¹¹Be in the p3/2–p1/2 shell model with a contact force, spin 1/2

¹¹Be is modelled as two protons and five neutrons outside an inert ⁴He core, in the finite basis of the orbits 0p3/2 and 0p1/2 at ε = 0 and 3 MeV. They interact only through the contact force −C b³ δ(r₁ − r₂), for oscillator orbitals of length b, with C = 70 MeV for pairs of isospin 0 and 50 MeV for isospin 1. Bound E, the lowest of the 6 levels with spin I = 1/2.

Bounds are rounded outwards (lower ones down, upper ones up). Gaps come from the printed numbers, and each set of other percentages is rounded to sum to 100%, counting any unlisted rest.

Diagonal elements of the interaction V, in MeV:
p3/2–p3/2, J = 0…3: −2.65, −2.22, −0.53, −2.22
p3/2–p1/2, J = 1, 2: −3.70, −2.22 (T = 0) and 0, −1.06 (T = 1)
p1/2–p1/2, J = 0, 1: −1.32, −1.85
Between J = 0 pairs in p3/2, p1/2, V ≈ [−2.65, −1.87; −1.87, −1.32].

Average over all determinants of protons (p3/2)², neutrons (p3/2)⁴ (p1/2)¹. Pair counts times means of the unrounded V, isospin 0 then 1, are 5·(−2.222) + 10·(−0.882) for p3/2–p3/2 and 1·(−2.778) + 5·(−0.661) for p3/2–p1/2. With Σε = 3, this centroid, taken without regard to spin, is −23.01.

H is the sum over 21 pairs of V + (ε₁ + ε₂)/6, whose lowest eigenvalues, with their (J, T), are at least −5.236 (1, 0), −3.687 (0, 1), −2.223 (3, 0) and −1.723 (2, 0). So E ≥ 21·(−5.236) ≥ −109.96. By Sasaki's bound one pair state holds at most (7 − 1)/2 = 3 pairs, so filling the multiplets gives E ≥ 9·(−5.236) + 9·(−3.687) + 3·(−2.223) ≥ −86.98.

Minimizing ⟨H⟩ over two-body density matrices that obey necessary conditions gives a lower bound. Coupled to good angular momentum, the matrix has 15 entries, with ⟨I²⟩ = 3/4 and ⟨T²⟩ ≥ 15/4. D, Q and G require ⟨O†O⟩ ≥ 0 for O = aa, a†a† and a†a, and T1 and T2 require ⟨O†O + OO†⟩ ≥ 0 for a†a†a† and a†a†a, in blocks labelled by the rank and isospin of O. Where a row's optimum clearly violates a block not yet imposed, one is named. The last row gives up isospin averaging, to fix exactly Z = 2 valence protons.
conditions | blocks, largest size | E ≥ | gap | violated eigenvalue | time
D | 6, 3 | −54.72 | 897% | G(1, 0): −1.9 | 20 ms
DQ | 12, 3 | −38.70 | 393% | G(1, 0): −1.1 | 20 ms
DG | 14, 4 | −31.78 | 176% | Q(1, 0): −0.14 | 30 ms
DQG | 20, 4 | −29.33 | 99% | T2(3/2, 1/2): −0.19 | 30 ms
+T1 | 27, 5 | −28.48 | 72% | T2(5/2, 1/2): −0.026 | 40 ms
+T2 | 36, 17 | −28.42 | 70% | – | 80 ms
+sharp Z | 40, 33 | −26.31 | 3.8% | – | 0.2 s
From above, diagonalization (21 states, 20 ms) gives −26.19. So −26.31 ≤ E ≤ −26.19 MeV, with the lower bound from the +sharp Z row, whose own certificate isn't printed. Gaps to that upper bound are shares of 3.18 MeV, the trial state's gain below the centroid.

In the trial state, the DQG certificate's squares make up its gap of 3.14 MeV (Q 56%, G 41%, D 3%). Of its 8 G blocks, these matter most. Listed, from unrounded values, are the lowest eigenvalue at the DQ optimum, the MeV lost if the block is dropped, its squares' value in the trial state, and the main transitions in its leading square.
block | eigenvalue | loss | value | transitions
(1, 0) | −1.14 | 6.7 | 1.23 | 71% p1/2→p3/2, 13% p3/2→p1/2, 10% p1/2→p1/2
(2, 0) | −0.62 | 0.0077 | 0.07 | 71% p1/2→p3/2, 17% p3/2→p3/2, 12% p3/2→p1/2

The orbits' occupations (uncertified), and the number of pairs in the fullest J = 0 isotriplet:
optimum | p3/2 | p1/2 | pairs
DQ | 5.03 | 1.97 | 6.18
DQG | 5.23 | 1.77 | 1.52
+T1 | 5.58 | 1.42 | 1.89
+T2 | 5.55 | 1.45 | 1.92
diagonalization | 5.75 | 1.25 | 2.26

With ⟨H⟩ ≤ −26.19 added, the last rung proves that the lowest state has, on average, 5.44 to 5.83 nucleons in p3/2 and 1.17 to 1.56 in p1/2. So p3/2 holds at least 0.17 fewer than the 6 of simple filling.